Ground-state bootstrap of an anharmonic well in a magnetic field

A spinless particle of unit mass and charge moves in ℝ², with ħ = 1, in a uniform field B = 1 across the plane. H = ½(p − A)² + V, with A = ½B(−y, x) and
  V = −2(x² + y²) + 0.5(x² + y²)² − 3x²y² + 0.25(x² + y²)³.
Bound the ground energy E₀ on both sides.

Bounds, including those on V and trial energies, are rounded outwards (lower ones down, upper ones up). Widths, growth factors and percentages come from the printed numbers, and keep two significant digits.

Expanded,
  H = 0.5p_x² + 0.5p_y² − 0.5xp_y + 0.5yp_x + 0.25x⁶ + 0.75x⁴y² + 0.75x²y⁴ + 0.25y⁶ + 0.5x⁴ − 2x²y² + 0.5y⁴ − 1.875x² − 1.875y².
Means are averaged over the symmetries (x, y) → (−x, −y); y → −y with complex conjugation; (x, y) → (y, −x). The equations of motion are
  i[H, x] = p_x + 0.5y
  i[H, y] = p_y − 0.5x
  i[H, p_x] = 0.5p_y − 1.5x⁵ − 3x³y² − 1.5xy⁴ − 2x³ + 4xy² + 3.75x
  i[H, p_y] = −0.5p_x − 1.5x⁴y − 3x²y³ − 1.5y⁵ + 4x²y − 2y³ + 3.75y
and stationarity gives
  O = xp_x: ⟨p_x²⟩ + 0.5⟨xp_y⟩ + 0.5⟨yp_x⟩ − 1.5⟨x⁶⟩ − 3⟨x⁴y²⟩ − 1.5⟨x²y⁴⟩ − 2⟨x⁴⟩ + 4⟨x²y²⟩ + 3.75⟨x²⟩ = 0
  O = yp_y: ⟨p_y²⟩ − 0.5⟨xp_y⟩ − 0.5⟨yp_x⟩ − 1.5⟨x⁴y²⟩ − 3⟨x²y⁴⟩ − 1.5⟨y⁶⟩ + 4⟨x²y²⟩ − 2⟨y⁴⟩ + 3.75⟨y²⟩ = 0
No operator lowers the ground energy, so ⟨O†[H, O]⟩ ≥ 0:
  O = x − iy: −⟨xp_y⟩ + ⟨yp_x⟩ + 0.5⟨x²⟩ + 0.5⟨y²⟩ + 1 ≥ 0
  O = p_x + ip_y: −0.5⟨p_x²⟩ − 0.5⟨p_y²⟩ + 1.5⟨x⁵p_y⟩ − 1.5⟨x⁴yp_x⟩ + 3⟨x³y²p_y⟩ − 3⟨x²y³p_x⟩ + 1.5⟨xy⁴p_y⟩ − 1.5⟨y⁵p_x⟩ + 2⟨x³p_y⟩ + 4⟨x²yp_x⟩ − 4⟨xy²p_y⟩ − 2⟨y³p_x⟩ − 3.75⟨xp_y⟩ + 3.75⟨yp_x⟩ + 4.5⟨x⁴⟩ + 9⟨x²y²⟩ + 4.5⟨y⁴⟩ + ⟨x²⟩ + ⟨y²⟩ − 3.75 ≥ 0
  O = p_x − ip_y: 0.5⟨p_x²⟩ + 0.5⟨p_y²⟩ − 1.5⟨x⁵p_y⟩ + 1.5⟨x⁴yp_x⟩ − 3⟨x³y²p_y⟩ + 3⟨x²y³p_x⟩ − 1.5⟨xy⁴p_y⟩ + 1.5⟨y⁵p_x⟩ − 2⟨x³p_y⟩ − 4⟨x²yp_x⟩ + 4⟨xy²p_y⟩ + 2⟨y³p_x⟩ + 3.75⟨xp_y⟩ − 3.75⟨yp_x⟩ + 4.5⟨x⁴⟩ + 9⟨x²y²⟩ + 4.5⟨y⁴⟩ + ⟨x²⟩ + ⟨y²⟩ − 3.75 ≥ 0
  O = p_x − ix: −⟨p_x²⟩ + 0.5⟨xp_y⟩ − 0.5⟨yp_x⟩ − 1.5⟨x⁶⟩ − 3⟨x⁴y²⟩ − 1.5⟨x²y⁴⟩ + 1.75⟨x⁴⟩ + 8.5⟨x²y²⟩ + 0.75⟨y⁴⟩ + 6.75⟨x²⟩ − 2⟨y²⟩ − 1.375 ≥ 0
  O = p_y − iy: −⟨p_y²⟩ + 0.5⟨xp_y⟩ − 0.5⟨yp_x⟩ − 1.5⟨x⁴y²⟩ − 3⟨x²y⁴⟩ − 1.5⟨y⁶⟩ + 0.75⟨x⁴⟩ + 8.5⟨x²y²⟩ + 1.75⟨y⁴⟩ − 2⟨x²⟩ + 6.75⟨y²⟩ − 1.375 ≥ 0
Products of x and p are Weyl-ordered.

The lowest Landau level and V ≥ −3.001, which a sum of squares proves, give E₀ ≥ −2.501. With mixed moments, H equals −1.4 + Σ v†Gv, where the positive pivots of G's Gaussian elimination show that it is a sum of squares:
  v = (y², x², 1), G = [1.228, −0.288, −0.8325; −0.288, 0.5634, −0.2425; −0.8325, −0.2425, 1.0054], pivots ≈ 1.2, 0.50, 0.055
    v†Gv = 0.5634x⁴ − 0.576x²y² + 1.228y⁴ − 0.485x² − 1.665y² + 1.0054
  v = (p_y, ip_x, iy³, ix²y, x³, iy, x), G = [0.5, −0.134, −0.339, −0.508, 0, 0.422, −0.25; −0.134, 0.5, 0, 0, 0.339, 0.25, 0.0274; −0.339, 0, 0.25, 0.375, −0.0664, −0.364, 0.177; −0.508, 0, 0.375, 0.75, −0.1, −0.712, 0.266; 0, 0.339, −0.0664, −0.1, 0.25, 0.265, −0.0317; 0.422, 0.25, −0.364, −0.712, 0.265, 0.807, −0.242; −0.25, 0.0274, 0.177, 0.266, −0.0317, −0.242, 0.135], pivots ≈ 0.50, 0.46, 0.0024, 0.19, 0.0024, 9.1×10⁻⁴, 0.0024
    v†Gv = 0.5p_x² + 0.5p_y² − 0.5xp_y + 0.5yp_x + 0.25x⁶ + 0.75x⁴y² + 0.75x²y⁴ + 0.25y⁶ − 0.0634x⁴ − 1.424x²y² − 0.728y⁴ − 1.39x² − 0.21y² + 0.3946
So E₀ ≥ −1.4.

By themselves, squares O†O with O above weight 3 add nothing, since their leading terms can't cancel. They count in the rows that impose both ⟨O†O⟩ ≥ 0 and ⟨O†[H, O]⟩ ≥ 0. The weights are 1 for x and y and 3 for each momentum. The table has the least and greatest ⟨H⟩ that the constraints allow, for all O up to a weight, from exactly checked semidefinite duals. The width between them is relative to E₀ − min V ≈ 2.65.

constraints | free moments | lower | upper | width | seconds
squares only | 9 | −1.34 | none | — | 0.02
both, weight 3 | 11 | −1.34 | 0.43 | 0.67 | 0.04
both, weight 4 | 18 | −0.49 | 0.09 | 0.22 | 0.06
both, weight 5 | 28 | −0.376 | −0.11 | 0.10 | 0.2
both, weight 6 | 37 | −0.3484 | −0.252 | 0.036 | 0.5
both, weight 7 | 52 | −0.346546 | −0.34636 | 7.0×10⁻⁵ | 1
both, weight 8 | 67 | −0.34652970 | −0.3465279 | 6.8×10⁻⁷ | 4

A trial state with 46 oscillator states a mode gives E₀ ≤ −0.34652948. With constraints left out at weight 7, each bound's distance from the opposite end of the best interval, [−0.34652970, −0.34652948], grows by the factor in brackets:

restriction | lower | upper
momenta appear in no product | −0.407 (×3700) | 0.24 (×3500)
no product of two momenta | −0.34742 (×54) | −0.15 (×1200)
no O above weight 3 mixes variables | −0.379 (×2000) | −0.07 (×1600)
⟨O†[H, O]⟩ ≥ 0 only to weight 6, stationarity kept | −0.346590 (×3.7) | −0.3443 (×13)
⟨O†O⟩ only to weight 6 | −0.346617 (×5.3) | −0.3448 (×10)

With ⟨H⟩ at most the trial state's energy, the constraints bound other means, beside uncertified values.

mean of | certified at weight 7 | an optimum with squares only
L = xp_y − yp_x | [0.03758, 0.03775] | 0.62
x² + y² | [1.07119, 1.07130] | 1.77
(x² + y²)² | [1.74520, 1.74538] | 3.14

The trial states (x + iy)ᵐ exp(−(x² + y²)/4v) have energies
  m = 0: 0.25/v − 3.75v + v² + 12v³ ≤ 0.033 at v = 0.37
  m = 1: 0.5/v − 0.5 − 7.5v + 3v² + 48v³ ≤ 0.473 at v = 0.29
At B = 0, weight 7 and a trial state put the ground energy in [−0.473489, −0.473477], so the diamagnetic shift is in [0.1269473, 0.1269596]. Keeping the zero-field state adds B²⟨x² + y²⟩/8 ≈ 0.1382, which is 8.9% above the shift's upper bound. In other fields, at weight 7:

B | E₀ | ⟨xp_y − yp_x⟩
0.5 | [−0.44130, −0.44114] | [0.0178, 0.0182]
1.5 | [−0.19467, −0.19431] | [0.0616, 0.0636]
2 | [0.0055, 0.0107] | [0.09, 0.31]